A strict-correlation bound on the ground state of four electrons hopping on 9 sites of a triangular lattice

A finite lattice model has four spin-polarized electrons, at most one per site. Along two unit vectors at 60°, the sites are A (3,0), B (3,1), C (3,2), D (4,2), E (2,3), F (3,3), G (1,4), H (2,4), J (0,5):

   A
    B
     C D
    E F
   G H
  J

The softened Coulomb pair energy 120/(r + 1) is rounded to w = 60, 44, 40, 33, 30, 27, 26, 22 at squared distances r² = 1, 3, 4, 7, 9, 12, 13, 19. A trap 3r² around E gives the rounded site energies v = A 21, B 9, C 3, D 9, E 0, F 3, G 3, H 3, J 12. With n_i counting the particles on site i, the Hamiltonian is Ĥ = T + Σ v_i n_i + W, where W is the total repulsion and T hops with amplitude −t = −20 along the bonds AB, BC, CD, CE, CF, DF, EF, EG, EH, FH, GH, GJ. E₀ is its lowest eigenvalue.

Bounds are rounded outwards (lower ones down, upper ones up). Gaps come from the printed numbers.

The pair energies are
   B  C  D  E  F  G  H  J
A 60 40 33 33 30 27 26 22
B    60 44 44 40 33 33 26
C       60 60 60 40 44 30
D          44 60 33 40 26
E             60 60 60 40
F                44 60 33
G                   60 60
H                      44

Upper bounds. Without hopping, the best configuration (list of occupied sites) is ADHJ, with repulsion 33 + 26 + 22 + 40 + 26 + 44 = 191 and site energy 45, so E₀ ≤ 236. A trial vector from diagonalizing 126 states gives E₀ ≤ 136.503, with ⟨n⟩ = A 0.63, B 0.37, C 0.29, D 0.53, E 0.30, F 0.27, G 0.32, H 0.44, J 0.85. Gaps are relative to the 99.497 that hopping gains.

Lower bounds. For any potential u, Ĥ = (T + Σ (v_i + u_i) n_i) + (W − Σ u_i n_i). The first part describes free fermions, and is at least the sum of its lowest filled levels, which are rounded down here. The second is classical, and is at least its minimum over the 126 configurations.
1. Take u = 0. The filled levels sum to −62.483 − 27.136 − 8.699 + 3.130 = −95.188. The classical minimum is 191, at ADHJ. So E₀ ≥ 95.812 (gap 41%).
2. Take u = −v, which leaves bare hopping. The filled levels sum to −65.354 − 32.871 − 20.000 − 5.749 = −123.974. The classical minimum is 191 + 45 = 236, at ADHJ. So E₀ ≥ 112.026 (gap 25%).
3. Take the mean field of the trial occupations, Σ_{j≠i} w_ij ⟨n_j⟩, rounded and shifted: u = (3, 45, 66, 29, 69, 64, 61, 48, 0). The filled levels sum to −5.942 + 6.094 + 13.981 + 30.099 = 44.232. The classical minimum is 277 − 236 = 41, at BCFG. So E₀ ≥ 85.232 (gap 52%).
4. Maximize over u, which is Kohn–Sham theory with the strictly correlated functional, and round: u = (0, 25, 39, 21, 44, 39, 39, 34, 9). The filled levels sum to −25.255 + 0.980 + 8.316 + 22.178 = 6.219. The classical minimum is 241 − 117 = 124, at ACFG (tied with ACHJ, ADEJ, BDGH, BDHJ and BFGJ). So E₀ ≥ 130.219 (gap 6.3%).

Before u is rounded, mixtures of the free ground states and of the classical minima share one density, A 0.62, B 0.38, C 0.32, D 0.50, E 0.30, F 0.28, G 0.34, H 0.42, J 0.84 (uncertified). The determinant of the filled levels is itself a trial state, with energy at most 137.2. The gap of 6.284 has two sources: the trial vector lies 0.561 above step 4's sum of levels and 5.723 above its classical minimum. Eight of the vector's likeliest configurations are
configuration | repulsion W | Σu | W − Σu above its minimum | probability
ADHJ | 33 + 26 + 22 + 40 + 26 + 44 = 191 | 64 | 3 | 0.097
ADEJ | 33 + 33 + 22 + 44 + 26 + 40 = 198 | 74 | 0 | 0.082
ACHJ | 40 + 26 + 22 + 44 + 30 + 44 = 206 | 82 | 0 | 0.072
BDHJ | 44 + 33 + 26 + 40 + 26 + 44 = 213 | 89 | 0 | 0.064
BDEJ | 44 + 44 + 26 + 44 + 26 + 40 = 224 | 99 | 1 | 0.050
AFHJ | 30 + 26 + 22 + 60 + 33 + 44 = 215 | 82 | 9 | 0.043
ACEJ | 40 + 33 + 22 + 60 + 30 + 40 = 225 | 92 | 9 | 0.041
ADGJ | 33 + 27 + 22 + 33 + 26 + 60 = 201 | 69 | 8 | 0.040

Changing the hopping, with u optimized anew and each gap relative to that hopping's gain:
t | E₀ ≥, with u = 0 | E₀ ≥, best u | E₀ ≤ | gap
1 | 197.8 | 235.023 | 235.188 | 20%
3 | 191.4 | 228.00 | 229.42 | 22%
10 | 156.0 | 189.88 | 194.66 | 12%
20 | 95.8 | 130.219 | 136.503 | 6.3%
30 | 34.4 | 69.50 | 76.19 | 4.2%
100 | −398.7 | −362.00 | −354.81 | 1.2%